Closed-walk bounds for the Γ-matrix Kitaev model on the ruby lattice with centred hexagons, K = (1, 1, 1)

Eight-level systems, each with seven anticommuting Hermitian matrices Γ that square to 1, sit on the infinite ruby lattice with centred hexagons. Its 2D cell has seven sites (A, B1 to B6), and B5(0,1) is B5 shifted by (0,1) cells. Each cell's 18 bonds form three symmetry classes:
class 1, K₁ = 1: B1–B2, B1–B3, B2–B3, B4–B5, B4–B6, B5–B6 (making triangles)
class 2, K₂ = 1: B1–B4, B1–B5(0,1), B2–B4(1,0), B2–B6(0,1), B3–B5(1,0), B3–B6 (making hexagons)
class 3, K₃ = 1: A–B1, A–B2(−1,0), A–B3(−1,1), A–B4, A–B5(0,1), A–B6(−1,1) (spokes, making six-arm stars)
A site uses a different Γ for each of its bonds in H = Σ K ΓᵢΓⱼ. Bound the ground-state energy per site, e, without assuming a flux sector.

Bounds are rounded outwards (lower ones down, upper ones up), and any percentage after “over” down. Gaps come from the printed bounds.

Kitaev's mapping turns H into free Majorana fermions with conserved bond signs uᵢⱼ = −uⱼᵢ = ±1. For the best signs, e = −⟨|ε|⟩/2, averaged over the eigenvalues ε of Mᵢⱼ = iKuᵢⱼ. Row sums show |ε| ≤ 6. The moments μₙ = ⟨εⁿ⟩ count closed walks, and odd loops cancel against their reverses. Let w₁, w₂ be the mean product of iu around these loops, from −1 (π flux) to 1:
w₁: A–B1–B4–B2(−1,0), six squares a cell
w₂: B1–B3–B6–B4, three squares a cell
With ΣK² = 6 at A and 5 at B1,
  μ₂ = 36/7
  μ₄ = 48 + (48/7)w₁ + (24/7)w₂
  μ₆ = 3720/7 + (1152/7)w₁ + (576/7)w₂ + (444/7)v
where −1 ≤ v ≤ 1 averages the 37 further loops a cell that 6 steps can trace.

Cauchy–Schwarz gives e ≥ −√μ₂/2 ≥ −1.1339. An even polynomial that touches t = |ε| from above at 2 and 3 uses more:
  1116 + 583t² − 32t⁴ + t⁶ − 1500t = (t − 2)²(t − 3)²(31 + 10t + t²) ≥ 0.
Averaging gives 1500⟨|ε|⟩ ≤ 21768/7 − (384/7)w₁ − (192/7)w₂ + (444/7)v, which is at most 22788/7, at w₁ = −1, w₂ = −1 and v = 1. So e ≥ −1899/1750 > −1.0852.

For a trial sector, take u = 1 along each bond as listed, but −1 on B4–B6, B1–B5(0,1), B2–B4(1,0), B4(0,1)–B5(0,1), B1(0,1)–B5(0,2), B3(0,1)–B6(0,1), A(0,1)–B2(−1,1) and A(0,1)–B6(−1,2), repeated by (1,0) and (1,−2). Then w₁ = −1 and w₂ = −1, and this sector has μ₄ = 264/7 and μ₆ = 2412/7. Hölder's inequality gives e ≤ −√(μ₂³/μ₄)/2 ≤ −0.9495, and polynomials under |ε| of degree 8 and 60 give −1.0537 and −1.0768. An uncertified band sum is −1.0768.

Any even polynomial above |ε| on [0, 6] bounds e from below once every loop is given its worst flux. A linear program picks one of each degree, and Sturm's theorem checks it. The last two columns describe the uncertified optimum, and like the gap they use the loop relations.
degree | loop types | e ≥ | with loop relations | relative gap to −1.0768 | touches at t | w₁, w₂
2 | 0 | −1.1339 | −1.1339 | 5.3% | 2.3 | –
4 | 2 | −1.1153 | −1.1153 | 3.6% | 2.2, 6.0 | −1, −1
6 | 8 | −1.0833 | −1.0821 | 0.49% | 1.7, 3.2 | −1, −1
8 | 33 | −1.0833 | −1.0811 | 0.40% | 1.7, 3.2, 6.0 | −1, −1
10 | 211 | −1.0833 | −1.0776 | 0.074% | 1.5, 2.4, 3.4 | −1, −1
The 4155 loop relations at degree 10 are among the linear inequalities that follow when two loops' signs fix that of a third.

The best lower bound is the table's entry for degree 10 with loop relations, from a separate polynomial that isn't printed. So −1.0776 ≤ e ≤ −1.0768. At degree 10 with the loop relations, w₁ ≥ −0.97 would force e ≥ −1.0766, so over 98% of those squares have π flux; and w₂ ≥ −0.96 would force e ≥ −1.0765, so over 98% of those squares have π flux.